Relaxation rate of a birth–death process with cooperatively repressed production

A count n = 0, 1, 2, … rises by one at rate b(n) = 4n + 10/(n² + 4) (division + cooperatively repressed production) and falls by one at rate d(n) = 3n/(n + 1) + 0.1n(n + 1) (Michaelis–Menten removal + recombination with an excess partner). Bound the generator's gap Δ, with no cut-off on n.

Bounds are rounded outwards (lower ones down, upper ones up), and the constant B in Hardy's inequality is rounded up. Percentages come from the printed bounds.

For any observable f, the differences f(n+1) − f(n) decay under a tridiagonal matrix whose row n is −d(n), a(n) = b(n) + d(n+1), −b(n+1). Constants drop out, so its lowest level is Δ. A positive trial vector with successive ratios v(n) gives Chen's Barta-type bound Δ ≥ inf κ(n), κ = a(n) − d(n)/v(n−1) − b(n+1)v(n).
With v = 1, κ = (n⁷ − 14n⁶ − 78n⁵ − 269n⁴ − 549n³ − 617n² − 934n − 360)/[5(n + 2)(n + 1)(n² + 2n + 5)(n² + 4)], and runs −1.8, −2.35, −2.67, −2.78, −2.74, −2.63, …. Its least value is at n = 3, and gives no bound.

From π(n+1)/π(n) = b(n)/d(n+1), the equilibrium π runs 6.5×10⁻¹¹, 9.6×10⁻¹¹, 2.2×10⁻¹⁰, 5.9×10⁻¹⁰, 1.7×10⁻⁹, 5.2×10⁻⁹, 1.5×10⁻⁸, 4.6×10⁻⁸, 1.3×10⁻⁷, 3.6×10⁻⁷, 9.4×10⁻⁷, 2.4×10⁻⁶, 5.7×10⁻⁶, 0.000013, 0.000029, 0.000060, 0.00012, 0.00023, 0.00042, 0.00074, 0.0013, 0.0020, …, with median 37. Hardy's inequality gives Δ ≥ 1/(4B), where B is the largest product of a tail's probability and the resistance Σ1/(πb) between it and the median. From the unrounded π, the largest on each side are 6.507×10⁻¹¹ × 8.560×10⁹ for n ≤ 0 and 0.1978 × 0.6970 for n ≥ 43. So Δ ≥ 1/(4 × 0.557) ≥ 0.448.

To force κ ≥ x, take p(n) = b(n+1)v(n) from the pivots p(n) = a(n) − x − b(n)d(n)/p(n−1). Long values of b, d and a are shown to five digits, but used unrounded:
n | b | d | a | p at x = 1.46, rounded down | at 1.48, up
0 | 2.5 | 0 | 4.2 | 2.74 | 2.72
1 | 6 | 1.7 | 8.6 | 3.41 | 3.37
2 | 9.25 | 2.6 | 12.7 | 4.18 | 4.09
3 | 166/13 | 3.45 | 1116/65 | 5.17 | 4.92
4 | 16.5 | 4.4 | 22 | 6.49 | 5.77
5 | 590/29 | 5.5 | 27.116 | 8.41 | 6.25
6 | 24.25 | 237/35 | 32.475 | 11.4 | 4.73
7 | 1494/53 | 8.225 | 38.055 | 16.2 | −12.4
8 | 1093/34 | 148/15 | 3727/85 | 22.8 | –
9 | 614/17 | 11.7 | 9321/187 | 29.8 | –
10 | 2085/52 | 151/11 | 3643/65 | 36.1 | –
11 | 44.08 | 15.95 | 62.449 | 41.5 | –
12 | 3557/74 | 1194/65 | 69.053 | 46.3 | –
13 | 9006/173 | 1469/70 | 75.858 | 50.8 | –
14 | 56.05 | 23.8 | 82.8625 | 55.1 | –
15 | 60.044 | 26.8125 | 90.067 | 59.3 | –
16 | 1665/26 | 2552/85 | 97.472 | 63.5 | –
17 | 68.034 | 1003/30 | 105.08 | 67.7 | –
18 | 72.030 | 3519/95 | 112.88 | 72 | –
19 | 5550/73 | 40.85 | 120.88 | 76.2 | –
20 | 80.025 | 314/7 | 129.09 | 80.5 | –
21 | 7478/89 | 5397/110 | 137.49 | 84.8 | –
22 | 88.020 | 6149/115 | 146.10 | 89.1 | –
23 | 92.019 | 58.075 | 154.90 | 93.4 | –
24 | 5569/58 | 62.88 | 163.90 | 97.7 | –
25 | 100.02 | 1765/26 | 173.10 | 102 | –
26 | 7073/68 | 3289/45 | 182.51 | 106 | –
27 | 108.01 | 78.493 | 192.11 | 110 | –
28 | 112.01 | 84.097 | 201.91 | 114 | –
29 | 116.01 | 89.9 | 211.92 | 118 | –
30 | 120.01 | 2973/31 | 222.12 | 123 | –
31 | 124.01 | 102.11 | 232.52 | 128 | –
32 | 128.01 | 5968/55 | 243.12 | 133 | –
33 | 132.01 | 115.11 | 253.92 | – | –
As p(32) ≥ b(33), continue with v = 1. Then κ(33 + j) − 1.46 ≥ (10j⁷ + 2097j⁶ + 185371j⁵ + 8905739j⁴ + 248984451j³ + 3991415072j² + 33005296660j + 101318119400)/[50(j + 35)(j + 34)(j² + 68j + 1160)(j² + 66j + 1093)] ≥ 0, so Δ ≥ 1.46. The pivot −12.4 shows that a finite block has a level at or below 1.48, so Δ ≤ 1.48.

The same two tests, with x optimized:
pivots kept | tail v | Δ ≥ | Δ ≤ | width over the best upper bound | seconds
2 | 1 | none | 2.53 | – | 0.4
5 | 1 | none | 1.549 | – | 0.4
7 | 1 | none | 1.484 | – | 0.4
9 | 1 | none | 1.474 | – | 0.4
11 | 1 | none | 1.472 | – | 0.4
14 | 1 | none | 1.472 | – | 0.4
16 | 1 | none | 1.472 | – | 0.4

So 1.46 ≤ Δ ≤ 1.472, a width of 0.82% of the upper bound. Hardy reaches 30% of that bound. The test function n has ⟨b⟩/Var n ≈ 148.4/41.02, about 2.46 times that bound (uncertified).